A moment hierarchy for Cr₇V₆ as a wheel of 12 with spokes to alternate sites

Sites 1, 3, 5, 7, 9, 11 are V⁴⁺ (s = 1/2); sites 2, 4, 6, 8, 10, 12, 13 are Cr³⁺ (s = 3/2). H = Σ J Sᵢ·Sⱼ over 18 bonds (model values, cm⁻¹):
J = 30 on 1–13, 3–13, 5–13, 7–13, 9–13, 11–13
J = 20 on 1–2, 1–12, 2–3, 3–4, 4–5, 5–6, 6–7, 7–8, 8–9, 9–10, 10–11, 11–12
It has 1,048,576 states and 12 site symmetries. Enclose its ground-state energy E₀.

Bounds are rounded outwards (lower ones down, upper ones up). Gaps and percentages come from the printed bounds.

Luttinger–Tisza. As a matrix, J + diag(μ) ⪰ 0 for μ = 156.5 on {1,3,5,7,9,11}, 17.9 on {2,4,6,8,10,12} and 80.5 on {13}. Then H + ½Σ μSᵢ² is a sum of squares, and E₀ ≥ −½Σ μ s(s+1) = −½(6×156.5×0.75 + 6×17.9×3.75 + 80.5×3.75) ≥ −704.44. With s² instead, unentangled states have ⟨H⟩ ≥ −328.77.

Or split H into solvable pieces and their symmetry images, and add up the minima. S(A) sums the spins on the sites A:
  10 S₁₃·S(1,3,5,7,9,11) ≥ −10×(3/2)×(3 + 1) = −60
  20 S₁·S(2,12,13) ≥ −20×(1/2)×(9/2 + 1) = −55 [6 images]
Pairs in several pieces get their full J: 20 + 10 = 30 on 1–13 (and pairs equivalent by symmetry). So E₀ ≥ −60 − 6×55 = −390. Luttinger–Tisza's optimum would make 20 S₁·S(2,12,13) ≈ −101, below its minimum.

Matrix-product states of spin 15/2 keeping 10, 30 and 80 multiplets (0.9 s) certify E₀ ≤ −376.58, −376.77 and −376.77. From below, minimize ⟨H⟩ over moments that obey ⟨O†O⟩ ≥ 0 for O in a growing span of operators, and two commutator conditions that any ground state meets. Quadratics are Sᵢ·Sⱼ, Sᵢ×Sⱼ and the symmetric traceless tensors SᵢᵃSⱼᵇ (also with i = j). Gaps are relative to the best trial energy, −376.77:
  the identity and the 13 spins, which is Luttinger–Tisza with the best μ (11 moments, <0.1 s): E₀ ≥ −704.37, gap 87%
  + quadratics on the 18 bonds (63 moments, <0.1 s): E₀ ≥ −394.60, gap 4.7%
  + quadratics on 45 pairs within distance 2 (193 moments, 0.1 s): E₀ ≥ −379.10, gap 0.62%
  + quadratics on all 78 pairs (265 moments, 0.3 s): E₀ ≥ −378.04, gap 0.34%
  + ⟨[H, Sᵢ·Sⱼ×Sₖ]⟩ = 0 (265 moments, 0.4 s): E₀ ≥ −377.97, gap 0.32%
  + ⟨[O†, [H, O]]⟩ ≥ 0 (265 moments, 1 s): E₀ ≥ −377.61, gap 0.22%
  + Sᵢ(Sⱼ·Sₖ) and Sᵢ·Sⱼ×Sₖ on connected sites (763 moments, 2 s): E₀ ≥ −376.90, gap 0.035%
So −28.993 ≤ E₀/13 ≤ −28.982. Entanglement gains at least −328.77 + 376.77 = 48 cm⁻¹, and the enclosure's width, 0.13, is 0.27% of that.

The quadratics gain 326.33 in reaching −378.04. That bound falls to −383.63 (2% of the gain lost) without Sᵢ·Sⱼ, falls to −389.57 (4% of the gain lost) without Sᵢ×Sⱼ and barely changes without the tensors.

Uncertified mean ⟨Sᵢ·Sⱼ⟩ in the last relaxation (trial state in brackets), for 63 of the 78 pairs:
  distance 1: −0.90 (−0.90) on 12 pairs like 1–2, −0.90 (−0.89) on 6 pairs like 1–13
  distance 2: 0.23 (0.23) on 6 pairs like 1–3, 0.21 (0.21) on 6 pairs like 1–5, 0.21 (0.21) on 3 pairs like 1–7, 2.19 (2.19) on 6 pairs like 2–4, 2.08 (2.08) on 6 pairs like 2–13
  distance 3: −0.65 (−0.65) on 12 pairs like 1–4
  distance 4: 2.13 (2.13) on 6 pairs like 2–6
The pieces' gap of 3.5% arises as the trial state's unrounded correlations give 10 S₁₃·S(1,3,5,7,9,11) ≈ −53.7 against −60 and 20 S₁·S(2,12,13) ≈ −53.8 against −55.

With ⟨H⟩ at most the trial energy, quadratics and commutators certify that in any ground state ⟨Sᵢ·Sⱼ⟩, averaged over the 6 pairs like 1–13, is in [−0.92, −0.88], below the unentangled limit −0.75. Likewise 62.4 ≤ S(S+1) ≤ 64.2, so the total spin is 15/2. As no loop is frustrated, Lieb–Mattis agrees.